Temple and Lehmann bounds for a cored Dehnen halo in the d wave

In the continuum in three dimensions, H = −½∇² + V(r) (ħ = 1, unit mass), with V(r) = −80(1 + 2r)/(1 + r)². Bound the lowest level E with ℓ = 2, using N-term polynomials in r times r³ e^(−4r) or in r² times r³ e^(−2.5r²) as reduced radial functions. Errors are relative to the binding energy.

Bounds are rounded outwards (lower ones down, upper ones up), and Temple's parameter ρ is rounded down. Errors and the gap come from the printed numbers.

Temple's bound, E ≥ ⟨H⟩ − σ²/(ρ − ⟨H⟩) with σ² = ⟨H²⟩ − ⟨H⟩², follows from (H − E)(H − ρ) ≥ 0. It needs a ρ above ⟨H⟩ and no higher than the rest of this sector's spectrum. Interval arithmetic shows V + 3/r² ≥ −38.314 + 1.39257418/sinh²(0.74r) − 34.893072 sech²(0.74r). That Pöschl–Teller potential, a constant plus ½[α²s(s − 1)/sinh²(αr) − α²b(b + 1) sech²(αr)] with α = 0.74, s = 2.81 and b = 10.8, adds ½[−α²(b − s − 2n)²] to that constant for n nodes. It therefore has its second level at −38.314 + ½[−(0.74·5.99)²] ≈ −48.138, so take ρ = −48.2. For reference, node counting gives −55.5663032 < E < −55.5663031. The tables give the N-term Ritz upper bound, that state's variance and Temple bound, and Lehmann's lower bound. Brackets give errors from the middle of the node count's interval.

For u = r³ e^(−4r), Hu/u = 12/r − 8 − 80/(1 + r)² − 160r/(1 + r)². ⟨1/r⟩ = 4/3 ≈ 1.333333, ⟨1/(1 + r)²⟩ ≈ 0.3103052 and ⟨r/(1 + r)²⟩ ≈ 0.2389587, so ⟨H⟩ ≈ −55.0578. The square is 144/r² − 192/r + 64 − 1920/(r(1 + r)²) − 2560/(1 + r)² + 2560r/(1 + r)² + 6400/(1 + r)⁴ + 25600r/(1 + r)⁴ + 25600r²/(1 + r)⁴, so ⟨H²⟩ ≈ 307.20 − 256.00 + 64.00 − 909.63 − 794.38 + 611.73 + 686.03 + 1865.72 + 1468.25 ≈ 3042.92 and σ² ≈ 11.56. Temple subtracts 11.56/6.858 ≈ 1.686.
With u normalized and ru added, the matrices of 1, H and H² are S ≈ [[1, 0.875], [0.875, 0.875]], H ≈ [[−55.0578, −48.0011], [−48.0011, −46.94]] and G ≈ [[3042.92, 2638.06], [2638.06, 2529.74]]. From the unrounded entries, Ritz's equation is λ² + 101.6114λ + 2562.860 ≈ 0. Lehmann's bound, the best Temple bound in the span, is the root below ρ of det(G − ρH − λ(H − ρS)), here λ² + 73.6033λ + 986.951 ≈ 0.
N | Ritz | its σ² | its Temple bound | Lehmann
1 | −55.05 (0.93%) | 11.6 | −56.8 (2.2%) | −56.8 (2.2%)
2 | −55.09 (0.86%) | 14.0 | −57.2 (2.9%) | −55.97 (0.73%)
3 | −55.44 (0.23%) | 2.49 | −55.79 (0.40%) | −55.613 (0.084%)
4 | −55.554 (0.022%) | 0.753 | −55.657 (0.16%) | −55.606 (0.071%)
6 | −55.56206 (0.0076%) | 0.228 | −55.594 (0.050%) | −55.5729 (0.012%)
8 | −55.56617 (0.00024%) | 0.0211 | −55.5691 (0.0050%) | −55.5676 (0.0023%)
At N = 8 (2.4 s), the Ritz state's innermost 1% of probability carries 84% of σ², and its outermost 1% carries 3%.

For u = r³ e^(−2.5r²), Hu/u = 17.5 − 12.5r² − 80/(1 + r)² − 160r/(1 + r)². ⟨r²⟩ = 0.7, ⟨1/(1 + r)²⟩ ≈ 0.319965316 and ⟨r/(1 + r)²⟩ ≈ 0.241519995, so ⟨H⟩ ≈ −55.4904245. The square is 306.25 − 437.5r² + 156.25r⁴ − 2800/(1 + r)² − 5600r/(1 + r)² + 2000r²/(1 + r)² + 4000r³/(1 + r)² + 6400/(1 + r)⁴ + 25600r/(1 + r)⁴ + 25600r²/(1 + r)⁴, so ⟨H²⟩ ≈ 306.2500 − 306.2500 + 98.4375 − 895.9029 − 1352.5120 + 393.9894 + 687.5721 + 695.2701 + 1956.4602 + 1497.1114 ≈ 3080.4258 and σ² ≈ 1.2386. Temple subtracts 1.2386/7.2904 ≈ 0.1699.
Adding r²u gives S ≈ [[1, 0.7], [0.7, 0.63]], H ≈ [[−55.4904, −38.8875], [−38.8875, −33.8695]] and G ≈ [[3080.43, 2161.21], [2161.21, 1829.81]]. From the unrounded entries, Ritz's equation is λ² + 102.757334λ + 2622.84693 ≈ 0. Lehmann's is λ² + 97.28973λ + 2317.214 ≈ 0.
N | Ritz | its σ² | its Temple bound | Lehmann
1 | −55.490 (0.14%) | 1.24 | −55.661 (0.17%) | −55.661 (0.17%)
2 | −55.4921 (0.13%) | 1.254 | −55.665 (0.18%) | −55.653 (0.16%)
3 | −55.5634 (0.0052%) | 0.103 | −55.578 (0.021%) | −55.5763 (0.018%)
4 | −55.5638 (0.0045%) | 0.0869 | −55.5757 (0.017%) | −55.5743 (0.014%)
6 | −55.56613 (0.00031%) | 0.00967 | −55.5675 (0.0022%) | −55.5674 (0.0020%)
8 | −55.566281 (0.000040%) | 0.00173 | −55.56652 (0.00039%) | −55.56651 (0.00037%)
At N = 8 (2.5 s), the Ritz state's innermost 1% of probability carries 41% of σ², and its outermost 1% carries 14%. The node count's ρ = −47.98 would take Lehmann's bound to −55.56650 (0.00035%).

With ρ = −48.2, the tables give at best −55.56651 ≤ E ≤ −55.566281, a gap of 0.00041%.